Hydrogen in a spherical cavity with a Robin wall: Temple and Lehmann bounds

In atomic units, H = −½∇² − 1/r acts in the 3D continuum region r < 2, with ∂ψ/∂r = 0.25ψ at r = 2. Enclose E, the lowest level with ℓ = 1. Levels are counted within that sector.

Bounds, including intermediate ones, are rounded outwards (lower ones down, upper ones up). Gaps and percentages come from the printed numbers.

If E < ρ ≤ E₂, the second level, then (H − E)(H − ρ) ≥ 0. That gives Temple's E ≥ ⟨H⟩ − variance/(ρ − ⟨H⟩) whenever ⟨H⟩ < ρ. A polynomial with one node whose local energy Hψ/ψ is proved to exceed 3.19 shows that E₂ does too. Rounding down, take ρ = 3.1.

Put r = 2x and write the radial function as r f(x). On 0 < x < 1,
  Hf = [−x f″ − 4f′ − 4f]/(8x).
The measure is x⁴ dx, and f needs f′(1) = −½f(1). The first three basis functions are
  f₁ = 3 − x,  Hf₁ = −1/x + 1/2
  f₂ = 5x − 3x²,  Hf₂ = −(5/2)/x + 5/4 + (3/2)x
  f₃ = 7x² − 5x³,  Hf₃ = −35/4 + (31/4)x + (5/2)x²
i, j | ⟨fᵢ, fⱼ⟩ | ⟨fᵢ, Hfⱼ⟩ | ⟨Hfᵢ, Hfⱼ⟩
1, 1 | 33/35 | −1/3 | 2/15
1, 2 | 7/8 | −25/84 | 19/120
2, 2 | 23/28 | −79/336 | 47/168
1, 3 | 29/36 | −89/336 | 143/840
2, 3 | 55/72 | −41/224 | 247/672
3, 3 | 71/99 | −1/9 | 1163/2016

Alone, f₁ has ⟨H⟩ = −35/99 ≈ −0.35354 and variance 0.01643. Subtracting 0.01643/3.454 ≈ 0.00476 gives E ≥ −0.35830.
The 2×2 secular equation 417ε² − 1192ε − 480 = 0 has roots −0.35787 and 3.2164 (rounded up), so E ≤ −0.35787. Lehmann's vector, which maximizes the Temple bound, is near
  f = 4f₁ − f₂ = 12 − 9x + 3x²,
  Hf = −(3/2)/x + 3/4 − (3/2)x,
with ⟨H⟩ = −1785/4988 ≈ −0.357859 and variance 6.459e-4. Subtracting 6.459e-4/3.458 ≈ 0.000187 gives E ≥ −0.358046.
The 3×3 secular equation 35168ε³ − 433440ε² + 910290ε + 382965 = 0 has roots −0.35793, 3.2126 and 9.4703 (rounded up), so E ≤ −0.35793. Lehmann's vector is near
  f = 16f₁ − 6f₂ + f₃ = 48 − 46x + 25x² − 5x³,
  Hf = −1/x − 33/4 − (5/4)x + (5/2)x²,
with ⟨H⟩ ≈ −0.35790494 and variance 1.0232e-4. Subtracting 1.0232e-4/3.4579 ≈ 0.00002959 gives E ≥ −0.3579346.

More polynomials close the gap, which is given relative to Δ = E₂ − E ≈ 3.55:
functions | Ritz upper | Temple with Ritz's vector | Lehmann lower | gap/Δ | seconds
1 | −0.3535 | −0.3583 | −0.3583 | 0.0014 | 0.001
2 | −0.35787 | −0.35805 | −0.35805 | 5.1e-5 | 0.002
3 | −0.3579320 | −0.3579363 | −0.3579344 | 6.8e-7 | 0.003
4 | −0.357932719 | −0.357932765 | −0.357932760 | 1.2e-8 | 0.003

At ρ = 3.1, raising the lower bound from −0.3579344 to −0.357932760 closes 68% of the 3-function gap.

Local-energy bounds on the lowest level at four values of ℓ:
ℓ | lower | upper
0 | −0.9830 | −0.9829
1 | −0.3580 | −0.3579
2 | 0.4950 | 0.4951
3 | 1.6313 | 1.6314
So E lies above the lowest level of ℓ = 0, and below every level of ℓ = 2 and 3.